Stretching zero-point energy of trichloro(methoxy)methane

Consider the 8 bonds of trichloro(methoxy)methane (SMILES COC(Cl)(Cl)Cl), leaving out all other motion: 1 and 2 are C–Cl (1.830 Å, a = 1.75 Å⁻¹); 3 is C–O (1.337 Å, a = 2.21 Å⁻¹); 4 is C–O (1.430 Å, a = 2 Å⁻¹); 5 is C–Cl (1.782 Å, a = 1.76 Å⁻¹); 6 and 7 are C–H (1.100 Å, a = 1.93 Å⁻¹); 8 is C–H (1.096 Å, a = 1.92 Å⁻¹). With Δrᵢ a bond's extension and aᵢ its Morse parameter, let xᵢ = aᵢΔrᵢ ∈ ℝ, pᵢ = −i∂/∂xᵢ and yᵢ = 1 − exp(−xᵢ). Wilson's kinetic matrix and B3LYP/def2-SVP force constants, rounded and without couplings under 0.4%, give symmetric matrices g and f. In cm⁻¹, H = p·gp + y·fy, with

p·gp = 5.78(p₁² + p₂²) + 12p₃² + 9.83p₄² + 5.84p₅² + 67.5(p₆² + p₇²) + 66.8p₈² − 2.5p₁p₂ − 4.1(p₁p₃ + p₂p₃) − 2.8(p₁p₅ + p₂p₅) − 4.6p₃p₄ − 3.3p₃p₅ − 3.8(p₄p₆ + p₄p₇) − 2.9p₄p₈ − 3.6(p₆p₇ + p₆p₈ + p₇p₈),
y·fy = 20000(y₁² + y₂²) + 34800y₃² + 32000y₄² + 25300y₅² + 36100(y₆² + y₇²) + 37600y₈² + 7000y₁y₂ + 8700(y₁y₃ + y₂y₃) − 650(y₁y₄ + y₂y₄) + 6700(y₁y₅ + y₂y₅) + 4000y₃y₄ + 8200y₃y₅ − 1000(y₃y₆ + y₃y₇) − 310y₃y₈ − 600y₄y₅ + 2300(y₄y₆ + y₄y₇) + 1500y₄y₈ + 300y₆y₇.

Bound its lowest eigenvalue E. All claims are about this model, not about experiment.

Bounds, including any figure marked "at least", are rounded outwards (lower ones down, upper ones up); within lower bounds, ε (even if exact) and d·η/2 are rounded up, and the bonds' energies down. The percentages below come from the printed numbers.

Uncoupled, each bond would be a Morse oscillator with energy √(gᵢᵢfᵢᵢ) − gᵢᵢ/4, in all 2·338.555 + 643.220 + 558.399 + 382.925 + 2·1544.134 + 1568.128 = 6918.050. Since |2gᵢⱼpᵢpⱼ| ≤ ε(gᵢᵢpᵢ² + gⱼⱼpⱼ²) for ε = |gᵢⱼ|/√(gᵢᵢgⱼⱼ), and likewise for f, paying for the cross terms leaves the shares (0.295, 0.295, 0.096, 0.583, 0.32, 0.872, 0.872, 0.889) of the gᵢᵢ and (0.497, 0.497, 0.436, 0.813, 0.552, 0.946, 0.946, 0.973) of the fᵢᵢ. So E ≥ 2·129.76 + 131.92 + 384.69 + 161.08 + 2·1403.06 + 1459.12 = 5202.45, and with one quantum in bond 1 the next level is at least 5459.41.

Completing a square with any vector field F(x) gives p·gp ≥ div F − F·g⁻¹F. Take F = N(y − η) for a matrix N with diagonal d, so that div F = Σdᵢ(1 − yᵢ), and put η = f⁻¹d/2. What remains is a quadratic form, and

E ≥ tr N − d·η/2 whenever f − Nᵀg⁻¹N ⪰ 0.

For N = diag(205.7, 205.7, 392.6, 420.3, 239.4, 1484.7, 1484.7, 1513.8) that matrix has the pivots 9350, 9220, 14100, 10400, 7520, 2770, 2100, 2.79, and E ≥ 5946.9 − 48.39. The choice N = √(gf) makes the matrix vanish. Its trace is half the sum of the harmonic frequencies 487.0, 681.2, 770.3, 1064.5, 1285.8, 3050.5, 3156.8, 3200.6, which before their rounding is at least 6848.29. It has d = (307.79, 307.79, 620.87, 549.73, 357.94, 1559.99, 1559.99, 1584.18) and η = (0.00456, 0.00456, 0.00758, 0.00622, 0.00471, 0.0214, 0.0214, 0.0210), whose unrounded values give d·η/2 ≤ 56.35.

From above, take the product of exp(−bᵢ(1 − mᵢ)xᵢ + bᵢyᵢ), with b = (58.82, 58.82, 53.85, 57.06, 65.82, 23.13, 23.13, 23.72) and means ⟨y⟩ = m = (0.00517, 0.00517, 0.00774, 0.0064, 0.00505, 0.0214, 0.0214, 0.021). Its energy is 3432.17 (kinetic) + 3431.99 (variances) + 57.03 (m·fm). Ritz's method multiplies it by polynomials in y. Each distance below is to the best opposite bound, 6791.94 or 6793.2, relative to the anharmonic correction 56.35.

method | bound | distance | time
N diagonal | ≥ 5898.51 | 1590% | 40 ms
N on bonds that meet (34 entries) | ≥ 6757.1 | 64% | 70 ms
N full (64 entries) | ≥ 6791.94 | 2.2% | 40 ms
degree 0 (1 function) | ≤ 6921.3 | 230% | 60 ms
degree 2 (45 functions) | ≤ 6812.1 | 36% | 70 ms
degree 4 (495 functions) | ≤ 6796.1 | 7.4% | 90 ms
degree 6 (3003 functions) | ≤ 6793.2 | 2.2% | 200 ms

Temple's inequality cannot start, since 5459.41 is 1330 below the trial energy. So 6791.94 ≤ E ≤ 6793.2 for trichloro(methoxy)methane, and the uncoupled value is too high by at least 120.

Forcing some entries of N to zero, and maximizing its trace again, shows what the 5 kinds of pair with the largest |NᵢⱼNⱼᵢ| are worth; the loss is the fall in the lower bound. Couplings are relative to the geometric mean of the diagonal, and the correlation of the y's is the Ritz state's.

pairs | bonds | in g | in f | correlation | loss
(3,4) | C–O, C–O | −0.212 | 0.060 | −0.140 | 67
(1,5) (2,5) | C–Cl, C–Cl | −0.241 | 0.149 | −0.187 | 100
(1,2) | C–Cl, C–Cl | −0.216 | 0.175 | −0.193 | 50
(6,8) (7,8) | C–H, C–H | −0.027 | 0 | −0.013 | 59
(6,7) | C–H, C–H | −0.027 | 0.004 | −0.015 | 35

For other masses, recalculate the full N, and the Ritz value at degree 6 with b and m adapted to the new g. A deuteron on bond 6 makes g₆₆ = 36.37 and 6383.0 ≤ E ≤ 6384.3. A deuteron on bond 8 makes g₈₈ = 35.99 and 6377.0 ≤ E ≤ 6378.3. In this model deuterium therefore prefers bond 8 (C–H), by at least 4.7 cm⁻¹.

Gaps and ratios use the printed bounds unless stated. Intermediate decimals and uncertified values are each rounded from full precision. The final lower bound is that of the full N, kept to eight decimals.